Masses 1, 4 and 5 with charges 3, 2 and 1 in a 3D trap, at coupling 0.2

In the 3D continuum (ħ = 1), with no exchange symmetry imposed,
H = p₁²/2 + p₂²/8 + p₃²/10 + 3r₁²/2 + r₂² + r₃²/2 + 1.2/r₁₂ + 0.6/r₁₃ + 0.4/r₂₃.
Bound the lowest energy E.

Final and intermediate bounds are rounded outwards (lower ones down, upper ones up), with their coefficients rounded in the safe direction. Gaps come from the printed bounds.

1. No repulsion. Dropping the positive repulsion leaves independent oscillators, so E ≥ (3/2)(√3 + √2/2 + √5/5) ≥ 4.329.

2. Tangents. By convexity in r², g/r ≥ 3g/(2d) − gr²/(2d³):
d = 1.4: 1.2/r₁₂ ≥ 1.2857 − 0.438r₁₂²/2
d = 1.4: 0.6/r₁₃ ≥ 0.6428 − 0.219r₁₃²/2
d = 1.3: 0.4/r₂₃ ≥ 0.4615 − 0.183r₂₃²/2
The potential is then at least 2.39 + Σ Kᵢⱼrᵢ·rⱼ/2, with K = [2.343, 0.438, 0.219; 0.438, 1.379, 0.183; 0.219, 0.183, 0.598].

3. A sum of squares. For symmetric B and the mass matrix M, Σ ‖(∇ⱼ + (Br)ⱼ)ψ‖²/(2mⱼ) ≥ 0 says that the kinetic energy plus r·BM⁻¹Br/2 is at least (3/2)Σ Bᵢᵢ/mᵢ. B = [1.52, 0.21, 0.11; 0.21, 2.29, 0.18; 0.11, 0.18, 1.68] leaves
K − BM⁻¹B = [0.019155, −0.005385, 0.00539; −0.005385, 0.017395, −0.00363; 0.00539, −0.00363, 0.01332],
which is diagonally dominant, hence nonnegative. Dropping it, E ≥ 2.39 + (3/2)(1.52 + 2.29/4 + 1.68/5) ≥ 6.032.

4. A Gaussian trial state. In exp(−r·Cr/20), ⟨pᵢ²⟩ = 0.15Cᵢᵢ, and each Cartesian component has the covariance 5C⁻¹. A component of rᵢⱼ has the variance σ² = 5(C⁻¹ᵢᵢ + C⁻¹ⱼⱼ − 2C⁻¹ᵢⱼ), and ⟨1/rᵢⱼ⟩ = √(2/π)/σ. Take C = [15, 3, 1; 3, 21, 2; 1, 2, 16], whose leading minors are 15, 306, 4827, with C⁻¹ = [332, −46, −15; −46, 239, −27; −15, −27, 306]/4827.
Kinetic energy: 0.075(15 + 21/4 + 16/5) ≤ 1.7588
Trap: (15/2)(3·332 + 2·239 + 306)/4827 ≤ 2.7657
Repulsion: √(1930.8/π)·(1.2/√663 + 0.6/√668 + 0.4/√599) ≤ 2.1361
So E ≤ 1.7588 + 2.7657 + 2.1361 ≤ 6.661.

Result: 6.032 ≤ E ≤ 6.661. The gap is 27.0% of the trial energy's rise above step 1, 2.332.

Second case. With no exchange symmetry imposed,
H = p₁²/2 + p₂²/8 + p₃²/10 + 3r₁²/2 + r₂² + r₃²/2 + 3/r₁₂ + 1.5/r₁₃ + 1/r₂₃.

1. No repulsion. As in the last case.

2. Tangents. By convexity in r², g/r ≥ 3g/(2d) − gr²/(2d³):
d = 1.6: 3/r₁₂ ≥ 2.8125 − 0.733r₁₂²/2
d = 1.6: 1.5/r₁₃ ≥ 1.4062 − 0.367r₁₃²/2
d = 1.6: 1/r₂₃ ≥ 0.9375 − 0.245r₂₃²/2
The potential is then at least 5.1562 + Σ Kᵢⱼrᵢ·rⱼ/2, with K = [1.9, 0.733, 0.367; 0.733, 1.022, 0.245; 0.367, 0.245, 0.388].

3. A sum of squares. B = [1.35, 0.4, 0.21; 0.4, 1.83, 0.23; 0.21, 0.23, 1.25] leaves
K − BM⁻¹B = [0.02868, 0.00034, 0.008; 0.00034, 0.014195, −0.001725; 0.008, −0.001725, 0.018175],
which is diagonally dominant, hence nonnegative. Dropping it, E ≥ 5.1562 + (3/2)(1.35 + 1.83/4 + 1.25/5) ≥ 8.242.

4. A Gaussian trial state. Take C = [13, 5, 2; 5, 16, 3; 2, 3, 11], whose leading minors are 13, 183, 1892, with C⁻¹ = [167, −49, −17; −49, 139, −29; −17, −29, 183]/1892.
Kinetic energy: 0.075(13 + 16/4 + 11/5) = 1.44
Trap: (15/2)(3·167 + 2·139 + 183)/1892 ≤ 3.8135
Repulsion: √(756.8/π)·(3/√404 + 1.5/√384 + 1/√380) ≤ 4.3009
So E ≤ 1.44 + 3.8135 + 4.3009 ≤ 9.555.

Result: 8.242 ≤ E ≤ 9.555. The gap is 25.1% of the trial energy's rise above step 1, 5.226.

Third case. With no exchange symmetry imposed,
H = p₁²/2 + p₂²/8 + p₃²/10 + 3r₁²/2 + r₂² + r₃²/2 + 6/r₁₂ + 3/r₁₃ + 2/r₂₃.

1. No repulsion. Dropping the positive repulsion leaves independent oscillators, so E ≥ (3/2)(√3 + √2/2 + √5/5) ≥ 4.32.

2. Tangents. By convexity in r², g/r ≥ 3g/(2d) − gr²/(2d³):
d = 1.9: 6/r₁₂ ≥ 4.736 − 0.875r₁₂²/2
d = 2: 3/r₁₃ ≥ 2.25 − 0.375r₁₃²/2
d = 2: 2/r₂₃ ≥ 1.5 − 0.25r₂₃²/2
The potential is then at least 8.486 + Σ Kᵢⱼrᵢ·rⱼ/2, with K = [1.75, 0.875, 0.375; 0.875, 0.875, 0.25; 0.375, 0.25, 0.375].

3. A sum of squares. B = [1.29, 0.52, 0.23; 0.52, 1.52, 0.21; 0.23, 0.21, 1.21] leaves
K − BM⁻¹B = [0.00772, −0.00306, −0.00466; −0.00306, 0.01818, −0.00022; −0.00466, −0.00022, 0.018255],
which is diagonally dominant, hence nonnegative. Dropping it, E ≥ 8.486 + (3/2)(1.29 + 1.52/4 + 1.21/5) ≥ 11.35.

4. A Gaussian trial state. Take C = [12, 6, 3; 6, 13, 3; 3, 3, 8], whose leading minors are 12, 120, 843, with C⁻¹ = [95, −39, −21; −39, 87, −18; −21, −18, 120]/843.
Kinetic energy: 0.075(12 + 13/4 + 8/5) ≤ 1.264
Trap: (15/2)(3·95 + 2·87 + 120)/843 ≤ 5.152
Repulsion: √(337.2/π)·(6/√260 + 3/√257 + 2/√243) ≤ 7.124
So E ≤ 1.264 + 5.152 + 7.124 = 13.54.

Result: 11.35 ≤ E ≤ 13.54. The gap is 23.8% of the trial energy's rise above step 1, 9.22.